Choosing moments to bound the energy of linear [3]phenylene in the Pariser–Parr–Pople model

The molecule is C₁₈H₁₀, with the SMILES C1=CC=C2C(=C1)C1=CC3=C4C=CC=CC4=C3C=C21. Its 18 carbons, numbered in that order, have one π orbital each, and the 22 bonds are 1–2–3–4–5–6, 7–8–…–18, 1–6, 4–18, 5–7, 7–18, 9–16 and 10–15. The Hamiltonian is H = −t Σ hᵢⱼ + U Σ nᵢ↑nᵢ↓ + Σ Vᵢⱼ(nᵢ − 1)(nⱼ − 1), where hᵢⱼ = Σσ (c†ᵢσ cⱼσ + h.c.) hops along a bond. Here t = 2.4 eV and U = 11.13 eV. The geometry is idealized as flat, with bonds of 1.4 Å and regular rings. The last sum has each pair of atoms once. At r Å apart, Vᵢⱼ is the Mataga–Nishimoto form U/(1 + Ur/14.4) rounded to 0.01 eV, which at the shortest distances gives 5.35 eV at 1.40 Å, 4.40 eV at 1.98 Å and 3.87 eV at 2.425 Å.

E₀ is the lowest energy of this finite lattice model with 18 π electrons. Which of 10 families of constraints raise a lower bound on it most cheaply?

Bounds are rounded outwards (lower ones down, upper ones up). Unless stated otherwise, gaps and percentages come from the printed numbers.

The Hückel levels are ±6.3246, ±5.6536, ±4.1308, ±3.5454, ±3.1879, ±2.6287, ±1.9896, ±1.9221 and ±0.6297 eV, so 18 free electrons close a shell below a gap of 1.2594 eV, at a total of −60.02 eV. With the interaction, the best determinant found, which breaks spin symmetry with |n↑ − n↓| up to 0.51, gives E₀ ≤ −33.590 eV, and a matrix-product state of bond dimension 200 gives E₀ ≤ −37.350 eV. Their difference, 3.760 eV, serves as the correlation energy.

A ground state makes the matrix ⟨A†B⟩ positive semidefinite for A, B in any list of operators, and has ⟨A†(Σnᵢ − 18)⟩ = 0, so the least ⟨H⟩ under these conditions is a lower bound. The first list has 1, cᵢσ, nᵢ, nᵢ↑nᵢ↓, cᵢ↑cᵢ↓, the spins Sᵢ and their adjoints. Averaging over spin rotations, particle–hole conjugation and the four permutations of the atoms that preserve H leaves 210 unknown moments, and the bound is −60.025 eV, which up to rounding is no better than dropping the interaction. No state has the optimal moments found. They make atom 1 empty, single and double with probabilities p₀ = 0.000, p₁ = 1.000 and p₂ = 0.000, for which Cauchy–Schwarz limits √(⟨h₁₂⟩² + ⟨h₁₆⟩²) to √(8p₁)(√p₀ + √p₂) = 0.00, yet they have √(1.390² + 1.229²) = 1.86.

At atom 4 the equations of motion are
  [c₄↑, H] = −2.4c₃↑ − 2.4c₅↑ − 2.4c₁₈↑ + 11.13n₄↓c₄↑ + φc₄↑,
  [n₄↓c₄↑, H] = 11.13n₄↓c₄↑ + φn₄↓c₄↑ − 2.4(n₄↓c₃↑ − S⁻₄c₃↓ + c†₃↓c₄↑c₄↓) − 2.4(n₄↓c₅↑ − S⁻₄c₅↓ + c†₅↓c₄↑c₄↓) − 2.4(n₄↓c₁₈↑ − S⁻₄c₁₈↓ + c†₁₈↓c₄↑c₄↓),
where φ = 5.35(n₃ − 1) + 5.35(n₅ − 1) + 5.35(n₁₈ − 1) + 4.4(n₇ − 1) + … is the potential of the other atoms.
They suggest some of these 10 candidates, each taken together with adjoints, spin-rotated images and i ↔ j:
- Hubbard operators: nᵢ↓cᵢ↑ on the 18 atoms
- bond hops: c†ᵢσ cⱼσ′ on the 22 bonds
- spin-dressed electrons: Sᶻᵢcⱼ↑ + S⁻ᵢcⱼ↓ on the 22 bonds
- charge-dressed electrons: nᵢcⱼ↑ on the 22 bonds
- spin-3/2 operators: S⁺ᵢcⱼ↓ on the 22 bonds
- spin twists: Sᵢ×Sⱼ on the 22 bonds
- distant spin dressings: Sᶻᵢcₖ↑ + S⁻ᵢcₖ↓ on the 30 pairs i, k two bonds apart
- distant charge dressings: nᵢcₖ↑ on the 30 pairs i, k two bonds apart
- two-site density matrices: ρ ⪰ 0 on the 22 bonds
- three-site density matrices: ρ ⪰ 0 on the 34 connected triples

Each round tries every candidate left. The table gives the share of the remaining gap that it closes, and in brackets the moments that it adds. Of those that close at least 2% and a third of the round's largest share, the best per added moment is kept. A row ends when its family is kept. We stop after six rounds. Figures for sets whose bounds aren't printed use unrounded values.

candidate | round 1 | round 2 | round 3 | round 4 | round 5 | round 6
Hubbard operators | 69% (61)
bond hops | 70% (353) | 41% (353) | 16% (344) | 28% (335)
spin-dressed electrons | 0% (212) | 14% (293) | 27% (490)
charge-dressed electrons | 44% (212) | 46% (293)
spin-3/2 operators | 0% (141) | 0% (134) | 0% (134) | 4% (108) | 0% (108) | 0% (108)
spin twists | 0% (69) | 0% (69) | 0% (69) | 1% (69) | 1% (175) | 0% (166)
distant spin dressings | 0% (342) | 9% (462) | 14% (754) | 16% (1012) | 16% (995) | 16% (995)
distant charge dressings | 0% (342) | 23% (462) | 28% (711) | 34% (965) | 22% (948) | 19% (948)
two-site density matrices | 21% (7) | 0.1% (0) | 0% (0) | 0% (0) | 1% (0) | 0% (0)
three-site density matrices | 55% (316) | 26% (294) | 5% (251) | 7% (208) | 10% (182)

round | added | moments | largest block | seconds for the kept set | E₀ ≥ | gap/correlation energy
1 | Hubbard operators | 271 | 10 | 0.2 | −44.291 | 185%
2 | charge-dressed electrons | 564 | 21 | 0.6 | −41.121 | 100%
3 | spin-dressed electrons | 1054 | 32 | 3.0 | −40.101 | 73%
4 | bond hops | 1389 | 32 | 5.2 | −39.333 | 53%
5 | three-site density matrices | 1571 | 32 | 6.7 | −39.133 | 47%
6 | distant charge dressings | 2519 | 47 | 20 | −38.798 | 39%

The distant charge dressings work together with the Hubbard operators: they raise the bound by under 0.001 eV in round 1, but by 1.616 eV in round 2. Once the Hubbard operators are in, the gain from bond hops falls from 15.910 eV to 2.824 eV. Leaving one family out of the final set multiplies its gap by 1.74 (Hubbard operators), 1.40 (charge-dressed electrons), 1.58 (spin-dressed electrons), 1.18 (bond hops), 1.07 (three-site density matrices) and 1.23 (distant charge dressings).

Here are some uncertified moments of the optima found, beside the symmetry-averaged trial state's. Spin correlations are left out where the energy needn't fix them yet.

moment | round 1 | round 2 | round 6 | trial state
⟨n₁↑n₁↓⟩ | 0.150 | 0.141 | 0.151 | 0.161
⟨n₃↑n₃↓⟩ | 0.151 | 0.144 | 0.151 | 0.162
⟨n₄↑n₄↓⟩ | 0.156 | 0.150 | 0.160 | 0.167
⟨n₇↑n₇↓⟩ | 0.151 | 0.143 | 0.156 | 0.165
⟨n₈↑n₈↓⟩ | 0.151 | 0.143 | 0.151 | 0.162
⟨h₁₂⟩ | 1.242 | 1.175 | 1.213 | 1.267
⟨h₁₆⟩ | 1.203 | 1.195 | 1.154 | 1.129
⟨h₃₄⟩ | 1.220 | 1.181 | 1.201 | 1.262
⟨h₄₅⟩ | 0.955 | 0.919 | 0.946 | 1.011
⟨h₄,₁₈⟩ | 0.700 | 0.714 | 0.641 | 0.485
⟨h₇₈⟩ | 1.193 | 1.169 | 1.165 | 1.184
⟨h₇,₁₈⟩ | 0.943 | 0.886 | 0.941 | 1.048
⟨S₁·S₂⟩ | – | – | −0.287 | −0.292
⟨S₁·S₆⟩ | – | – | −0.263 | −0.232
⟨S₃·S₄⟩ | – | – | −0.279 | −0.287
⟨S₄·S₅⟩ | – | – | −0.173 | −0.194
⟨S₄·S₁₈⟩ | – | – | −0.104 | −0.062
⟨S₇·S₈⟩ | – | – | −0.270 | −0.257

With the multipliers checked in interval arithmetic, the families kept give −38.798 ≤ E₀ ≤ −37.350 eV. For the plain Hubbard model on the same graph, in units of t, here is the bracket with the first list and Hubbard operators, and the share of it that one more family closes.

model | Hubbard, U = 1t | Hubbard, U = 2t | Hubbard, U = 4t
E₀ ≤ | −20.800 | −17.201 | −11.900
E₀ ≥ | −21.092 | −18.086 | −13.824
bond hops | 0% | 0% | 0%
spin-dressed electrons | 49% | 53% | 51%
charge-dressed electrons | 15% | 15% | 16%
spin-3/2 operators | 0% | 0% | 0%
spin twists | 0% | 0% | 0%
distant spin dressings | 36% | 31% | 25%
distant charge dressings | 15% | 9% | 4%
two-site density matrices | 0% | 0% | 0%
three-site density matrices | 6% | 8% | 13%